Magnetization steps of spins 1 on a tube of 3 stacked hexagons

All 18 sites have spin s = 1. H = Σ J Sᵢ·Sⱼ over 30 bonds:
J = 1 on the path 1–2–…–6, the path 7–8–…–12, the path 13–14–…–18, 1–6, 1–7, 2–8, 3–9, 4–10, 5–11, 6–12, 7–12, 7–13, 8–14, 9–15, 10–16, 11–17, 12–18, 13–18
Bound the lowest energy E(S) of each total spin. With M the total Sᶻ, which M are provably the ground state's in H − hM?

Bounds on E(S) are rounded outwards (lower ones down, upper ones up). Gaps, steps and percentages come from the printed numbers.

The polarized state has E(18) = 30×1 = 30. A magnon Σ uᵢS⁻ᵢ lowers this by ε if εuᵢ = Σⱼ J sⱼ(uᵢ − uⱼ). Here Σⱼ J sⱼ is 3 on {1…6,13…18} and 4 on {7…12}, which leads to ε(ε − 1)³(ε − 2)²(ε − 3)³(ε − 4)⁵(ε − 5)(ε − 6)²(ε − 7) = 0. The largest ε is 7. With each spin split into 2s spins 1/2, magnons are bosons whose hard cores and SᶻSᶻ repulsion (J > 0) only raise the energy, so E(18 − k) ≥ 30 − 7k, and ε is the saturation field. A mode with this ε has u = 2 on {8,10,12}, 1 on {1,3,5,13,15,17}, −1 on {2,4,6,14,16,18} and −2 on {7,9,11}.

For S = 16, split H − 7M into solvable pieces and their symmetry images, whose minima add up to a lower bound. S(A) sums the spins on the sites A, and a ⊗ b → c gives the sizes of two spins and of their sum. M′ is a piece's own M:
  S₁·S₂ − 2M′ is least at 1 ⊗ 1 → 1: −1 − 2×1 = −3 [12 images]
  S₇·S₈ − 2M′ is least at 1 ⊗ 1 → 1: −1 − 2×1 = −3; likewise S₇·S₁₂, S₈·S₉, S₉·S₁₀, S₁₀·S₁₁ and S₁₁·S₁₂
  S₇·S(1,13) − 3M′ is least at 1 ⊗ 2 → 2: −1 − 3×2 = −7; likewise S₈·S(2,14), S₉·S(3,15), S₁₀·S(4,16), S₁₁·S(5,17) and S₁₂·S(6,18)
The pieces' fields total 3 + 2×2 = 7 on every site. The sum is −12×3 − 6×3 − 6×7 = −96, so at M = S, E(S) ≥ −96 + 7S.

A moment bound minimizes ⟨H⟩ requiring only ⟨O†O⟩ ≥ 0 for spin polynomials O of a given degree, and that S² acts as S(S+1) in the moments used. From degree 2 it also uses two facts about a sector's lowest state: ⟨[H, Sᵢ·Sⱼ×Sₖ]⟩ = 0, and ⟨[O, [H, O]]⟩ ≥ 0 for O = Σ c Sᵢ·Sⱼ. At S = 16 the sizes are 14 (<0.1 s) and 608 (2 s) moments. Certified bounds on E(S), with the pieces retuned for each S:
S | multiplets | magnons ≥ | pieces ≥ | degree 1 ≥ | degree 2 ≥ | trial ≤
17 | 17 | 23.000 | 23.000 | −4.473 | 22.733 | 23.000
16 | 153 | 16.000 | 16.000 | −10.715 | 15.957 | 16.368
15 | 951 | 9.000 | 9.000 | −16.571 | 9.638 | 10.166
14 | 4539 | 2.000 | 2.000 | −22.044 | 3.756 | 4.373
13 | 17,595 | −5.000 | −4.334 | −27.139 | −1.706 | −1.028
12 | 57,324 | −12.000 | −10.000 | −31.860 | −6.761 | −6.046
11 | 160,548 | −19.000 | −15.334 | −36.210 | −11.416 | −10.687
10 | 392,598 | −26.000 | −20.000 | −40.189 | −15.679 | −14.954
9 | 847,382 | −33.000 | −24.000 | −43.802 | −19.553 | −18.849
8 | 1,626,322 | −40.000 | −28.000 | −47.049 | −23.042 | −22.370
7 | 2,787,966 | −47.000 | −32.000 | −49.932 | −26.145 | −25.517
6 | 4,276,350 | −54.000 | −36.000 | −52.453 | −28.863 | −28.287
5 | 5,860,206 | −61.000 | −38.000 | −54.611 | −31.195 | −30.678
4 | 7,131,024 | −68.000 | −39.000 | −56.409 | −33.139 | −32.684
3 | 7,596,144 | −75.000 | −39.000 | −57.846 | −34.694 | −34.302
2 | 6,857,307 | −82.000 | −39.000 | −58.923 | −35.858 | −35.525
1 | 4,805,595 | −89.000 | −39.000 | −59.642 | −36.631 | −36.348
0 | 1,730,787 | −96.000 | −39.000 | −60.001 | −37.012 | −36.762

Relative to the spectrum's width, about 30 + 36.762 = 66.762, the worst gaps to the trial energies are 89% for magnons (at S = 0), 12% for pieces (at S = 6), 41% for degree 1 (at S = 17) and 1.1% for degree 2 (at S = 11).

M = S is lowest wherever its trial energy − hS is below the lower bound − hS′ of every other spin S′. That proves these steps below saturation:
  M = 0 between h = 0 and −36.631 + 36.762 = 0.131
This, at M = 0, spans 1.9% of the saturation field. The table leaves M = 1, 2, 3, 4, 5, 6, 7, 8, 9, 10, 11, 12, 13, 14, 15, 16 and 17 undecided. The graph is bipartite, so Lieb–Mattis gives S = 0 at h = 0 without any numerics.